Is there a complete gap above band 2 of an orthorhombic lattice with space group Pma2?

An atom in the infinite continuum has H = −∇² + V with

V = cos y + 0.8 cos z − 1.5 sin x sin y − cos y sin z.

The coordinates are the phases bᵢ·r of the cell's reciprocal basis, so ∇² = ∂x² + 1.5∂y² + 2∂z², with energies in units of ħ²b₁²/2m. Reciprocal vectors G = (h, j, l) have integer entries, and |G|² = h² + 1.5j² + 2l². Bound Δ = min E₃(k) − max E₂(k), over the whole Brillouin zone of the primitive cell.

Bounds are rounded outwards (lower ones down, upper ones up), and squared distances are rounded up. Percentages and bounds on Δ come from the printed numbers, unless marked “before rounding” or “by slope”.

Term by term V ≥ −(1×1 + 0.8×1 + 1.5×1 + 1×1) = −4.3, and subdividing the cell proves V ≥ v = −2.84. Treated as separate oscillators (uncertified), the wells give Δ ≈ 1.4.

well at (in units of π) | per primitive cell | V | curvatures κ | quanta √(2κ) | lowest level
(1/2, 0.77, 1.24) | 2 | −2.84 | 0.998, 1.75, 3.82 | 1.41, 1.87, 2.76 | 0.18

Symmetry and time reversal leave 1/8 of the zone, a polyhedron with corners Γ = (0, 0, 0), X = (1/2, 0, 0), Y = (0, 1/2, 0), Z = (0, 0, 1/2), S = (1/2, 1/2, 0), U = (1/2, 0, 1/2), T = (0, 1/2, 1/2) and R = (1/2, 1/2, 1/2), where |k|² ≤ 9/8. Plane waves up to a cutoff give upper bounds. On the rest H(k) ≥ d(G) = (|G| − |k|max)² − 2.84. If every d exceeds 1.2, subtracting Σ V|G⟩⟨G|V/(d − 1.2) over them (Schur) gives a lower matrix, whose levels below 1.2 are lower bounds at every k. Where a coarse search puts the edges, the two matrices give:

G² up to | waves | least d | E₂ at Z | E₃ at Z
4.5 | 29 | (√5.5 − 1.06)² − 2.84 ≈ −1.2 | ≤ 0.325, no lower bound | ≤ 0.416, no lower bound
9 | 71 | (√9.5 − 1.06)² − 2.84 ≈ 1.25 | [−12.751, 0.241] | [−9.358, 0.374]
15.5 | 149 | (√16 − 1.06)² − 2.84 ≈ 5.8 | [0.21988, 0.22074] | [0.35938, 0.36005]
23.5 | 273 | (√24 − 1.06)² − 2.84 ≈ 11.9 | [0.220354, 0.220397] | [0.359726, 0.359751]

With 273 waves, the symmetry points and corners (not all listed) show that Δ ≤ 0.36 − 0.22 = 0.14:

k | levels for V = 0 | lower bands, roughly | E₂ | E₃
Γ | 0, 1 (×2) | −0.69 | [0.023, 0.024] | [0.425, 0.426]
X | 1/4 (×2), 7/4 (×4) | −0.47 | [−0.469, −0.467] | [1.096, 1.097]
Y | 3/8 (×2), 11/8 (×4) | −0.62 | [−0.055, −0.054] | [0.505, 0.506]
Z | 1/2 (×2), 3/2 (×4) | −0.51 | [0.220, 0.221] | [0.359, 0.360]
S | 5/8 (×4) | −0.41 | [−0.412, −0.411] | [0.713, 0.714]

In between, use that H(k) − |k|² is affine in k. Cut the domain into six cells and freeze the two lowest states of each centre. Their top Ritz value is at least E₂ and convex in k, so the corners prove E₂ ≤ 0.442:

corners | top Ritz value there
Γ, Z, T, R | 0.427, 0.442, 0.397, 0.136
Γ, Z, U, R | 0.410, 0.424, −0.151, 0.122
Γ, Y, T, R | 0.391, 0.093, 0.389, 0.187
Γ, Y, S, R | 0.351, 0.147, −0.292, 0.124
Γ, X, U, R | 0.272, −0.371, −0.091, 0.174
Γ, X, S, R | 0.266, −0.339, −0.257, 0.157

For E₃, cut the domain afresh, and in each cell add to the lower matrix a large multiple of the projector on the centre's two lowest states. That has rank two, so the least eigenvalue μ is still at most E₃. For any point c, μ − |k − c|² is concave in k, so its least value at the corners bounds the whole cell. With rounded entries this gives E₃ ≥ 0.033:

corners | μ there | c | squared distance to c | least difference
Γ, Z, T, R | 0.364, 0.300, 0.433, 0.484 | (0.18, 0.18, 0.28) | 0.238, 0.178, 0.283, 0.353 | 0.122
Γ, Z, U, R | 0.298, 0.302, 0.507, 0.483 | (0.18, 0.18, 0.25) | 0.206, 0.206, 0.276, 0.381 | 0.092
Γ, Y, T, R | 0.374, 0.446, 0.344, 0.400 | (0.19, 0.26, 0.26) | 0.273, 0.258, 0.238, 0.298 | 0.101
Γ, Y, S, R | 0.311, 0.359, 0.613, 0.385 | (0.23, 0.23, 0.23) | 0.239, 0.269, 0.289, 0.329 | 0.056
Γ, X, U, R | 0.272, 1.062, 0.419, 0.390 | (0.22, 0.22, 0.22) | 0.218, 0.248, 0.308, 0.353 | 0.037
Γ, X, S, R | 0.273, 1.019, 0.591, 0.362 | (0.23, 0.23, 0.23) | 0.239, 0.259, 0.289, 0.329 | 0.033

Conversely, E₂ ≥ 0.220354 at Z and E₃ ≤ 0.359751 there too, so Δ ≤ 0.139397. The slack is the distance to that, as a share of its size. Now bisect the worst cell repeatedly, each half keeping its parent's bound if that is better. Here the corner values and distances aren't rounded. For comparison, the last column uses only that √(E + 2.84) has slope at most 1 in k, with at least as many cells.

cells | max E₂ ≤ | min E₃ ≥ | Δ ≥ | slack | time | Δ ≥, by slope
6 + 6 | 0.442 | 0.035 | −0.407 | 392% | 1.2 s | −4.001
8 + 8 | 0.442 | 0.065 | −0.377 | 370% | 1.8 s | −3.635
40 + 40 | 0.313 | 0.313 | 0.000 | 100% | 12 s | −1.703
200 + 200 | 0.2220 | 0.3597 | 0.1377 | 1.2% | 64 s | −0.827
800 + 200 | 0.220397 | 0.359725 | 0.139328 | 0.049% | 92 s | −0.359

So 0.139328 ≤ Δ ≤ 0.139397, and the gap is complete. Before rounding, the cutoff's uncertainty in the two levels behind the upper bound makes up nearly all of this interval. Discarding the cells whose bounds rule them out puts the maximum within 0.031 of Z and the minimum within 0.059 of Z, up to symmetry. The oscillator estimate is about 10 times the gap.

The same proof at other depths gives:

V scaled by | max E₂ | min E₃ | Δ
0.25 | [1.038, 1.042] | [0.694, 0.705] | [−0.348, −0.333]
0.5 | [0.835, 0.838] | [0.615, 0.623] | [−0.223, −0.212]
0.75 | [0.570, 0.577] | [0.491, 0.493] | [−0.086, −0.077]
1 | [0.220354, 0.220397] | [0.359725, 0.359751] | [0.139328, 0.139397]

The gap opens between 0.75 and 1 times this depth.